Error bounds on the dipole moment μ_y of 2-azabutadiene

2-Azabutadiene, C₃H₅N, is the planar all-trans zigzag CH₂–N–CH–CH₂, numbered 1 to 4 in that order. Its chain bonds lie in the yz plane at ±30° to +y, with the even atoms towards +z, and all its angles are 120°. It has C1–N2 = 1.27, N2–C3 = 1.39, C3–C4 = 1.34 and C–H = 1.09 Å. Ĥ is the Coulomb Hamiltonian of 4 π electrons (26 more are frozen) in 4 orbitals: π₁² π₂² of Hartree–Fock (RHF) in cc-pVDZ, and the 2 virtual π combinations closest to the STO-3G space. Its rounded integrals define a finite-basis problem, not the continuum one. Energies are in mEh, with totals counted from E(RHF) = −170.925 Eh. The Fock levels are π₁ −501 (45% on N2), π₂ −339 (42% on C4), π₃ 204 (40% on C1) and π₄ 364 (37% on C3). Percentages are uncertified weights of orbitals on atoms and, below, of vectors in excitations i → a of the RHF determinant (only the largest are listed).

ψ is the lowest of 20 ¹A′ states (in Cs), and A is the dipole moment μ_y, Σqy over all charges q, about the centre of nuclear charge (in D). Operators are projected on these states. Atomic orbitals are the valence STO-3G functions, projected on the active orbitals and Löwdin-orthogonalized. Enclose ⟨A⟩ in ψ from the means E, a and standard deviations σ, Δ of Ĥ, A in trial states φ: the normalized Møller–Plesset wavefunctions through a given order. A sharp floor under the second level may be used. Bounds are rounded outwards. Widths are taken from the printed bounds; other table entries, intermediate steps and diagnostics use unrounded values.

As an exception, ratios quoted in the text come from the printed numbers. Bounds on sin θ and the margin after ± are rounded up, and the worst-case cos θ down.

The one-electron matrix of A has the rounded eigenvalues −8.34, −2.94, 3.05, 8.2, and the frozen electrons add 0.23. Filling the unrounded ones from either end with 2 pairs gives A₋ = −22.4 ≤ A ≤ A₊ = 22.8. Shell by shell, RHF gives 0.230 (frozen electrons) + 2×2.099 (π₁) − 2×2.479 (π₂) ≈ −0.53. The determinant's Δ² = 2×4.25² (π₂ → π₃) + 2×0.917² (π₁ → π₃) + 2×0.782² (π₁ → π₄) + 2×0.591² (π₂ → π₄) ≈ 6.3², and its σ² = 203² is 33% π₁ π₂ → π₃ π₄, 17% π₂² → π₃² and 15% π₁² → π₃². The second ¹A′ level (22% π₂² → π₃²), rounded down, is β = 287. A verified Cholesky factorization of Ĥ − β plus a rank-one term proves that only ψ lies below it (this step needs the whole matrix, and is not timed below).

Write ψ = φ cos θ + χ sin θ, with χ ⊥ φ. Any admixture of levels above β adds to the spread of φ's energy, so (Temple, Eckart) tan θ ≤ σ/(β − E), which for order 1 is 93.94/(287 + 43.0): at worst, sin θ = 0.274 and cos θ = 0.9617. If B ⪰ 0 has mean b in φ, Cauchy–Schwarz gives ⟨B⟩ ≥ ⟨ψ|B|φ⟩²/b ≥ (b cos θ − Δ sin θ)²/b for a positive bracket (Weinhold). Here a = −0.51 and Δ = 5.709. For B = A + 22.4 the bracket is 21.89×0.9617 − 5.709×0.274 = 19.49, so ⟨A⟩ ≥ −22.4 + 19.49²/21.89 ≈ −5.1. For B = 22.8 − A the bracket is 23.31×0.9617 − 5.709×0.274 = 20.85, so ⟨A⟩ ≤ 22.8 − 20.85²/23.31 ≈ 4.2. Without Δ, the bound a ± (A₊ − A₋) sin θ = −0.51 ± 12.4 is 2.7 times as wide.

The same steps for each trial state, with the milliseconds taken to find it, give:
φ | dimension | ms | E | σ | a | Δ | sin θ ≤ | lower | upper
RHF | 1 | <0.1 | 0.0 | 203 | −0.53 | 6.31 | 0.578 | −13.2 | 12.7
order 1 | 15 | <0.1 | −43.0 | 93.9 | −0.51 | 5.71 | 0.274 | −5.1 | 4.2
order 2 | 20 | <0.1 | −52.3 | 46.8 | −0.44 | 5.34 | 0.137 | −2.3 | 1.5
order 3 | 20 | <0.1 | −54.5 | 24.0 | −0.39 | 5.14 | 0.0702 | −1.3 | 0.5
order 4 | 20 | 0.1 | −55.0 | 12.2 | −0.36 | 5.05 | 0.0357 | −0.75 | 0.03
order 6 | 20 | 0.1 | −55.2 | 2.87 | −0.34 | 4.99 | 0.00840 | −0.43 | −0.25
order 8 | 20 | 0.2 | −55.2 | 0.635 | −0.342 | 4.99 | 0.00186 | −0.361 | −0.322

The RHF value, −0.5288, is first excluded by order 6, and order 8 proves that correlation in this space raises ⟨A⟩ by 0.167 to 0.207 D. ⟨A⟩ is negative, as order 6 is the first to prove. The width at order 8 is 21% of 0.187, the distance from RHF's −0.529 to the uncertified true −0.342.

Diagonalization (uncertified) gives E₀ = −55.17 and ⟨A⟩ = −0.3419, and locates the slack. For some of the trial states, the table compares the bound on sin θ that an exact E₀ would allow with the true value, and then shows what the error χ is made of and how much it changes ⟨A⟩:
φ | E − E₀ | Eckart's √((E − E₀)/(β − E₀)) | true sin θ | χ | cosine of χ and (A − a)φ | linear term, sin 2θ ⟨χ, Aφ⟩ | ⟨A⟩ − a
order 1 | 12 | 0.19 | 0.13 | 89% doubles | 0.11 | 0.16 | 0.17
order 2 | 2.9 | 0.092 | 0.064 | 79% doubles | 0.14 | 0.097 | 0.096
order 3 | 0.68 | 0.045 | 0.031 | 71% doubles | 0.15 | 0.047 | 0.047
order 4 | 0.16 | 0.022 | 0.015 | 65% doubles | 0.14 | 0.020 | 0.020
order 6 | 0.0086 | 0.0051 | 0.0037 | 62% doubles | 0.052 | 0.0020 | 0.0020

At order 2, the bound on sin θ is 2.1 times the truth: it allows for an error only 342 above E₀, while the root-mean-square excitation is 732. For order 2, (A − a)φ is 98% singles and χ mainly doubles, and taking the two as parallel overstates the linear term 7.1-fold.

With order 8's sin θ ≤ 0.00186, other observables are bounded too:
observable | range | RHF | a | Δ | lower | upper
quadrupole moment Θ_xx, ½Σq(3x² − r²) over all charges q, about the centre of nuclear charge (in ea₀²) | [−10.2, 8] | −3.84 | −3.579 | 3.34 | −3.592 | −3.566
π population of C3, the number of electrons in its atomic orbital | [0, 2] | 1.0071 | 1.0061 | 0.583 | 1.0039 | 1.0083

Varying C1–N2, with new orbitals, order 8 gives:
C1–N2 | β − E | σ | sin θ ≤ | range | a | Δ | lower | upper
1.10 Å | 429 | 0.400 | 0.000934 | [−21.3, 22.5] | −0.051 | 4.73 | −0.061 | −0.042
1.27 Å | 342 | 0.635 | 0.00186 | [−22.4, 22.8] | −0.342 | 4.99 | −0.361 | −0.322
1.40 Å | 291 | 0.864 | 0.00297 | [−23, 23.1] | −0.399 | 5.14 | −0.430 | −0.368
1.50 Å | 260 | 1.07 | 0.00412 | [−23.5, 23.5] | −0.369 | 5.21 | −0.413 | −0.325

So ⟨A⟩ falls at each step up to 1.40 Å.